A two-dimensional donor in a disc with a magnetic field and a flux line: Temple and Lehmann bounds

In effective atomic units, H = ½(−i∇ + A)² − 1/r acts in the 2D continuum region r < 0.5, with ψ = 0 at r = 0.5. The vector potential A_φ = 8r + (1/3)/r describes a uniform field B = 16 and a line of 1/3 flux quanta at the centre. States go as e^(imφ). The wave function is regular at r = 0. Enclose E, the second level with m = 0. Levels are counted within that sector.

Bounds, including intermediate ones, are rounded outwards (lower ones down, upper ones up). Gaps and percentages come from the printed numbers.

If E < ρ ≤ E₃, the third level, then (H − E)(H − ρ) ≥ 0. That gives Temple's E ≥ ⟨H⟩ − variance/(ρ − ⟨H⟩) whenever ⟨H⟩ < ρ. Here ½(m/r + A_φ)² = (1/18)/r² + 8/3 + 32r², so the kinetic energy has angular momentum 1/3. The terms 8/3 + 32r² are at least 8/3. Removing the wall at r = 0.5 lowers every level, to the Coulomb level n = 1/3 + 5/2 = 17/6, so E₃ ≥ −1²/(2·(17/6)²) + 8/3 ≥ 2.604. A share 0.065 of the kinetic energy holds −1/r above its level n = 5/6, −0.72/0.065. The other 0.935 sees the empty cavity, whose third level exceeds 168.1, so E₃ ≥ 0.935·168.1 − 0.72/0.065 + 8/3 ≥ 148.7. The tangent 1/r ≤ (7/288)/r² + 72/7 turns the empty cavity's Bessel order 1/3 into 1/4. That function's third positive zero exceeds 9.042, so E₃ ≥ 9.042²/0.5 − 72/7 + 8/3 ≥ 155.8. Rounding down, take ρ = 155.

Put r = ½x and write the radial function as r^(1/3) f(x). On 0 < x < 1,
  Hf = [−6x f″ − 10f′ − (6 − 8x − 24x³)f]/(3x).
The measure is x^(5/3) dx, and f needs f(1) = 0. The first four basis functions are
  f₁ = 1 − x,  Hf₁ = (4/3)/x + 14/3 − (8/3)x + 8x² − 8x³
  f₂ = x − x²,  Hf₂ = −(10/3)/x + 26/3 + (14/3)x − (8/3)x² + 8x³ − 8x⁴
  f₃ = x² − x³,  Hf₃ = −32/3 + 20x + (14/3)x² − (8/3)x³ + 8x⁴ − 8x⁵
  f₄ = x³ − x⁴,  Hf₄ = −22x + (106/3)x² + (14/3)x³ − (8/3)x⁴ + 8x⁵ − 8x⁶
i, j | ⟨fᵢ, fⱼ⟩ | ⟨fᵢ, Hfⱼ⟩ | ⟨Hfᵢ, Hfⱼ⟩
1, 1 | 27/616 | 339/476 | 159676939/11741730
1, 2 | 27/1309 | 109437/301070 | 623994655/68102034
2, 2 | 27/2380 | 2407737/7827820 | 946679183/48644310
1, 3 | 27/2380 | 430383/1956955 | ≈9.11251266
2, 3 | 27/3910 | 26014071/113503390 | 598553525/34051017
3, 3 | 27/5980 | 4026801/20636980 | ≈20.5407572
1, 4 | 27/3910 | 1513581/10318490 | ≈8.67019113
2, 4 | 27/5980 | 3558567/20636980 | ≈16.9532656
3, 4 | 27/8671 | 14415/89726 | ≈21.8097107
4, 4 | 27/12064 | 1629867/11532430 | ≈24.6508962

The 2×2 secular equation ε² − 91.4576ε + 1210.83 ≈ 0 has roots 16.060 and 75.399 (rounded up), so E ≤ 75.399. Lehmann's vector, which maximizes the Temple bound, is near
  f = 4f₁ − 9f₂ = 4 − 13x + 9x²,
  Hf = (106/3)/x − 178/3 − (158/3)x + 56x² − 104x³ + 72x⁴,
with ⟨H⟩ ≈ 75.0 and variance 2765. Subtracting 2765/80 ≈ 34.6 gives E ≥ 40.4.
The 3×3 secular equation ε³ − 281.9640ε² + 18611.53ε − 229142.5 ≈ 0 has roots 15.947, 75.374 and 190.65 (rounded up), so E ≤ 75.374. Lehmann's vector is near
  f = 2f₁ − 4f₂ − f₃ = 2 − 6x + 3x² + x³,
  Hf = 16/x − 44/3 − 44x + 22x² − (136/3)x³ + 24x⁴ + 8x⁵,
with ⟨H⟩ ≈ 75.33 and variance 2673. Subtracting 2673/79.67 ≈ 33.55 gives E ≥ 41.7.
The 4×4 secular equation ε⁴ − 661.340ε³ + 124288ε² − 7.02434e6 ε + 8.30109e7 ≈ 0 has roots 15.943, 71.229, 190.57 and 383.61 (rounded up), so E ≤ 71.229. Lehmann's vector is near
  f = 7f₁ + 4f₂ − 61f₃ + 42f₄ = 7 − 3x − 65x² + 103x³ − 42x⁴,
  Hf = −4/x + 718 − 2144x + (3734/3)x² + (1004/3)x³ − 632x⁴ + 824x⁵ − 336x⁶,
with ⟨H⟩ ≈ 71.365 and variance 37.54. Subtracting 37.54/83.64 ≈ 0.449 gives E ≥ 70.916.

More polynomials close the gap, which is given relative to Δ = E₃ − E ≈ 94.7:
functions | Ritz upper | Temple with Ritz's vector | Lehmann lower | gap/Δ | seconds
2 | 76 | 40 | 40 | 0.38 | 0.002
3 | 76 | 39 | 42 | 0.36 | 0.003
4 | 71.23 | 70.34 | 70.95 | 0.0030 | 0.004
5 | 71.23 | 70.30 | 70.95 | 0.0030 | 0.005
7 | 71.1867 | 71.1816 | 71.1852 | 1.6e-5 | 0.008
9 | 71.1865755 | 71.1865667 | 71.1865732 | 2.4e-8 | 0.01

The lower bound that each floor gives, with four functions (the last is min Hψ/ψ for a polynomial with two nodes):
floor | ρ | Lehmann
free atom | 2.604 | no bound
shared kinetic energy | 148.7 | 70.921
inverse-square tangent | 155.8 | 70.954
local energy | 165.8 | 70.993
At ρ = 155, raising the lower bound from 70.95 to 71.1865732 closes 84% of the 4-function gap.

Local-energy bounds on the lowest level at five values of m:
m | lower | upper
1 | 46.199 | 46.200
0 | 15.942 | 15.943
−1 | 15.104 | 15.105
−2 | 30.430 | 30.431
−3 | 50.267 | 50.268
So E lies above the lowest levels of m = 1, 0, −1, −2 and −3.